Six spin-½ fermions on Haldane's sphere at 2l = 14 with Gaussian repulsion, total spin 1

N = 6 spin-½ fermions share the 15 orbitals of one Landau level on a sphere, a finite shell with l = 7. That is one flux quantum below the value 2l = 3 N − 3 of Laughlin's ν = 1/3 state. With n_m the number of pairs of angular momentum 2l − m (spin triplets for odd m, singlets otherwise), and Haldane's pseudopotentials V_m as coefficients,
H = 0.365 n₀ + 0.134 n₁ + 0.049 n₂ + 0.018 n₃ + 0.007 n₄ + 0.003 n₅ + 0.001 n₆.
These are the rounded values for exp(−r²/2) in the n = 0 Landau level, with r the chord in magnetic lengths ℓ and radius √7. There is no neutralizing background. Bound the lowest energy E with total spin S = 1.

Bounds are rounded outwards (lower ones down, upper ones up), and the certificate's constant down. Gaps come from the printed numbers, and the shares of the excess are rounded to sum to 100%.

The 15 numbers n_m ≥ 0 sum to 15, of which S(S + 1)/2 + 3N(N − 2)/8 = 10 are triplets. Spread evenly over the pair states they give 0.888, the mean energy of all 98,280 states with S = S_z = 1. The best S = 1 vector in 5,753 occupation states (0.3 s) gives E ≤ 0.162. Gaps to the upper bound are given as shares of the 0.726 gained below that mean.

Minimizing ⟨H⟩ over mean n_m, under conditions that every state obeys, bounds E from below. The rank-k density multipole has the square G_k = 6 + 2 Σ R_k(m) n_m ≥ 0, where the 6j symbol in R_k(m) = 15(−1)^m{7 7 14−m; 7 7 k} makes it a polynomial in x = (14 − m)(15 − m)/112 − 1: R₁ = x, R₂ = (336 x² + 3 x − 112)/221. The spin density gives G′_k = 18 + 2 (Σ_triplet − 3 Σ_singlet) R_k n_m ≥ 0.
With G₁ alone, the minimum 0.048 has n₄ = 42/19, n₅ = 10 and n₆ = 53/19, where R₁ ≈ −0.018, −0.196, −0.357 and G₁ = 0.
With G₁ and G₂ alone, the minimum 0.109 has n₃ ≈ 3.56, n₄ = 5, n₅ = 272/77 and n₁₃ ≈ 2.90, where R₂ ≈ −0.456, −0.507, −0.451, 0.946 and G₁ = G₂ = 0.
Each row gives the bound, and the multipole that its minimum violates most (relative to its constant term), both from unrounded n_m.
conditions | E ≥ | gap | worst multipole | time
G_k, k ≤ 1 | 0.048 | 16% | G₂ = −7.0 | <1 ms
G_k, k ≤ 2 | 0.109 | 7.3% | all ≥ 0 | 1 ms
all G_k, G′_k | 0.109 | 7.3% | all ≥ 0 | 10 ms
Onsager's choice, subtracting the potential's own multipole expansion, gives −0.299 (gap 63%).

A rounded certificate for the full linear program subtracts
0.02 G₁ + 0.01 G₂ + 0.002 (triplets − 10)
from H, leaving the constant −0.16000 and pair energies ≥ 0.01784. So E ≥ 15·0.01784 − 0.16000 ≥ 0.107. The best trial state's excess of 0.055 over that sits, by unrounded values, in n₂ (45%), G₂ (14%), n₈ (7%), n₇ (6%), n₁₀ (6%) and n₉ (6%), with the other 16% in smaller terms. The unrounded certificate, which isn't printed, proves the stronger 0.109.

For cubic O, O†O + OO† has no three-body part, so it constrains the n_m too. Its positivity for O = a†a†a† (T1: 37 blocks up to 5×5, 40 ms) leaves the bound as it is. Adding O = a†a†a (T2: 43 blocks up to 15×15, 0.2 s) gives 0.128 (gap 4.7%). In all, 0.128 ≤ E ≤ 0.162, with the lower bound from the run with T2, whose own certificate isn't printed.

The mean n_m for m ≤ 9 at each optimum, and the structure factor from all the unrounded n_m (uncertified):
m | x | spread evenly | linear program | + T1, T2 | best trial
0 | 0.88 | 1.21 | 0 | 0.00 | 0.0001
1 | 0.63 | 2.57 | 0 | 0.00 | 0.01
2 | 0.39 | 1.04 | 0 | 0.00 | 1.19
3 | 0.18 | 2.19 | 3.56 | 5.84 | 4.79
4 | −0.02 | 0.88 | 5.00 | 2.25 | 1.14
5 | −0.20 | 1.81 | 3.53 | 2.12 | 2.25
6 | −0.36 | 0.71 | 0 | 0.83 | 0.75
7 | −0.50 | 1.43 | 0 | 0.35 | 1.13
8 | −0.63 | 0.54 | 0 | 0.57 | 0.73
9 | −0.73 | 1.05 | 0 | 0.15 | 0.86
G_k/6 for k = 1, …, 12, linear program: 0, 0, 0.12, 3.05, 0.48, 0.86, 0.17, 1.53, 0.91, 0.89, 1.02, 0.55.
+ T1, T2: 0.00, 0.08, 0.34, 2.15, 1.32, 0.82, 0.51, 0.48, 0.70, 0.73, 0.90, 1.02.
Best trial: 0.01, 0.13, 0.61, 1.52, 1.44, 1.07, 0.77, 0.67, 0.66, 0.72, 0.82, 0.90.

The same conditions, spin by spin:
S | E ≥ | E ≤
0 | 0.128 | 0.161
1 | 0.128 | 0.162
2 | 0.127 | 0.166
3 | 0.131 | 0.200
No spin is excluded for the ground state. A Zeeman term −B S_z forces S = 3 when B > 0.073.